²⁸Na in the d5/2–s1/2–d3/2 shell model with a surface delta force, spin 0

²⁸Na is modelled as three protons and nine neutrons outside an inert ¹⁶O core, in the finite basis of the orbits 0d5/2, 1s1/2 and 0d3/2 at ε = 0, 0.9 and 5.1 MeV. They interact only through the surface delta force −4πA δ(Ω₁₂), with all radial integrals set to 1 and A = 1.5 MeV for pairs of isospin 0 and 1 MeV for isospin 1. Bound E, the lowest of the 287 levels with spin I = 0.

Bounds are rounded outwards (lower ones down, upper ones up). Gaps come from the printed numbers, and each set of other percentages is rounded to sum to 100%, counting any unlisted rest.

Diagonal elements of the interaction V, in MeV:
d5/2–d5/2, J = 0…5: −3.00, −2.44, −0.69, −1.37, −0.29, −2.14
d5/2–s1/2, J = 2, 3: −1.20, −3.00 (T = 0) and −1.20, 0 (T = 1)
d5/2–d3/2, J = 1…4: −5.40, −2.14, −1.11, −2.14 (T = 0) and 0, −0.34, 0, −1.14 (T = 1)
s1/2–s1/2, J = 0, 1: −1.00, −1.50
s1/2–d3/2, J = 1, 2: −3.00, −1.80 (T = 0) and 0, −0.80 (T = 1)
d3/2–d3/2, J = 0…3: −2.00, −1.80, −0.40, −1.80
Between J = 0 pairs in d5/2, s1/2, d3/2, V ≈ [−3.00, −1.73, −2.45; −1.73, −1.00, −1.41; −2.45, −1.41, −2.00].

Average over all determinants of protons (d5/2)³, neutrons (d5/2)⁶ (s1/2)² (d3/2)¹. Pair counts times means of the unrounded V, isospin 0 then 1, are 10.5·(−1.92857) + 25.5·(−0.60000) for d5/2–d5/2, 3·(−2.25000) + 15·(−0.50000) for d5/2–s1/2, 1.5·(−2.25000) + 7.5·(−0.50000) for d5/2–d3/2, 1·(−1.00000) for s1/2–s1/2 and 2·(−0.50000) for s1/2–d3/2. With Σε = 6.9, this centroid, taken without regard to spin, is −52.02.

H is the sum over 66 pairs of V + (ε₁ + ε₂)/11, whose lowest eigenvalues, with their (J, T), are at least −8.671 (1, 0), −5.692 (0, 1), −5.023 (3, 0), −4.747 (2, 0) and −4.565 (1, 0). So E ≥ 66·(−8.671) ≥ −572.29. By Yang's bound one pair state holds at most 12·14/(2·24) = 7/2 pairs, so filling the multiplets gives E ≥ (21/2)·(−8.671) + (21/2)·(−5.692) + (49/2)·(−5.023) + (35/2)·(−4.747) + 3·(−4.565) ≥ −370.65.

Minimizing ⟨H⟩ over two-body density matrices that obey necessary conditions gives a lower bound. Coupled to good angular momentum, the matrix has 63 entries, with ⟨I²⟩ = 0 and ⟨T²⟩ ≥ 12. D, Q and G require ⟨O†O⟩ ≥ 0 for O = aa, a†a† and a†a, and T1 and T2 require ⟨O†O + OO†⟩ ≥ 0 for a†a†a† and a†a†a, in blocks labelled by the rank and isospin of O. Where a row's optimum clearly violates a block not yet imposed, one is named. The last row gives up isospin averaging, to fix exactly Z = 3 valence protons.
conditions | blocks, largest size | E ≥ | gap | violated eigenvalue | time
D | 10, 5 | −262.18 | 2885% | G(1, 0): −3.4 | 30 ms
DQ | 20, 5 | −259.26 | 2844% | G(1, 0): −3.6 | 50 ms
DG | 22, 8 | −90.02 | 440% | Q(1, 0): −0.041 | 0.1 s
DQG | 32, 8 | −89.62 | 434% | T2(3/2, 1/2): −0.31 | 0.1 s
+T1 | 45, 22 | −81.58 | 320% | T2(1/2, 1/2): −0.15 | 0.4 s
+T2 | 60, 66 | −71.10 | 171% | – | 1 s
+sharp Z | 64, 130 | −65.21 | 87% | – | 19 s
From above, diagonalization (6,116 states, 4 s) gives −59.06. So −65.21 ≤ E ≤ −59.06 MeV, with the lower bound from the +sharp Z row, whose own certificate isn't printed. Gaps to that upper bound are shares of 7.04 MeV, the trial state's gain below the centroid.

In the trial state, the DQG certificate's squares make up its gap of 30.56 MeV (G 87%, Q 7%, D 6%). Of its 12 G blocks, these matter most. Listed, from unrounded values, are the lowest eigenvalue at the DQ optimum, the MeV lost if the block is dropped, its squares' value in the trial state, and the main transitions in its leading square (where that is well determined).
block | eigenvalue | loss | value | transitions
(1, 0) | −3.57 | 19 | 2.41 | –
(2, 1) | −0.65 | 10 | 9.59 | 25% s1/2→d5/2, 19% d3/2→s1/2, 15% d5/2→s1/2
(3, 0) | −1.46 | 7.9 | 4.74 | 32% d5/2→s1/2, 27% s1/2→d5/2, 26% d5/2→d5/2
(1, 1) | −1.33 | 5.4 | 5.16 | 33% d3/2→d5/2, 29% d5/2→d3/2, 27% d5/2→d5/2
(2, 0) | −2.96 | 4.2 | 2.39 | 39% d3/2→d5/2, 15% d3/2→s1/2, 13% s1/2→d3/2
(4, 1) | −0.24 | 0.40 | 1.94 | 44% d3/2→d5/2, 35% d5/2→d3/2, 21% d5/2→d5/2
(0, 0) | −0.93 | 0.14 | 0.33 | –

The orbits' occupations (uncertified), and the number of pairs in the fullest J = 0 isotriplet:
optimum | d5/2 | s1/2 | d3/2 | pairs
DQ | 6.00 | 2.00 | 4.00 | 18.00
DQG | 6.06 | 2.09 | 3.85 | 1.33
+T1 | 6.90 | 2.34 | 2.76 | 1.64
+T2 | 7.49 | 2.26 | 2.25 | 1.93
diagonalization | 7.76 | 1.84 | 2.40 | 1.72

The lowest level of each of these spins, with the same H, has these two lower bounds and upper bound:
I | DQG | +T2, proton number fixed exactly | E ≤
0 | −89.62 | −65.21 | −59.06
1 | −89.41 | −64.93 | −60.84
2 | −88.95 | −64.33 | −60.39
3 | −88.25 | −63.39 | −59.67
4 | −87.29 | −62.06 | −59.01
5 | −86.06 | −60.33 | −56.74
6 | −84.50 | −58.13 | −55.20
These figures can't order I = 0, 2, 3 or 4 against I = 1. Above the I = 1 level, I = 5 lies at 0.51 to 8.19 and I = 6 lies at 2.71 to 9.73 MeV.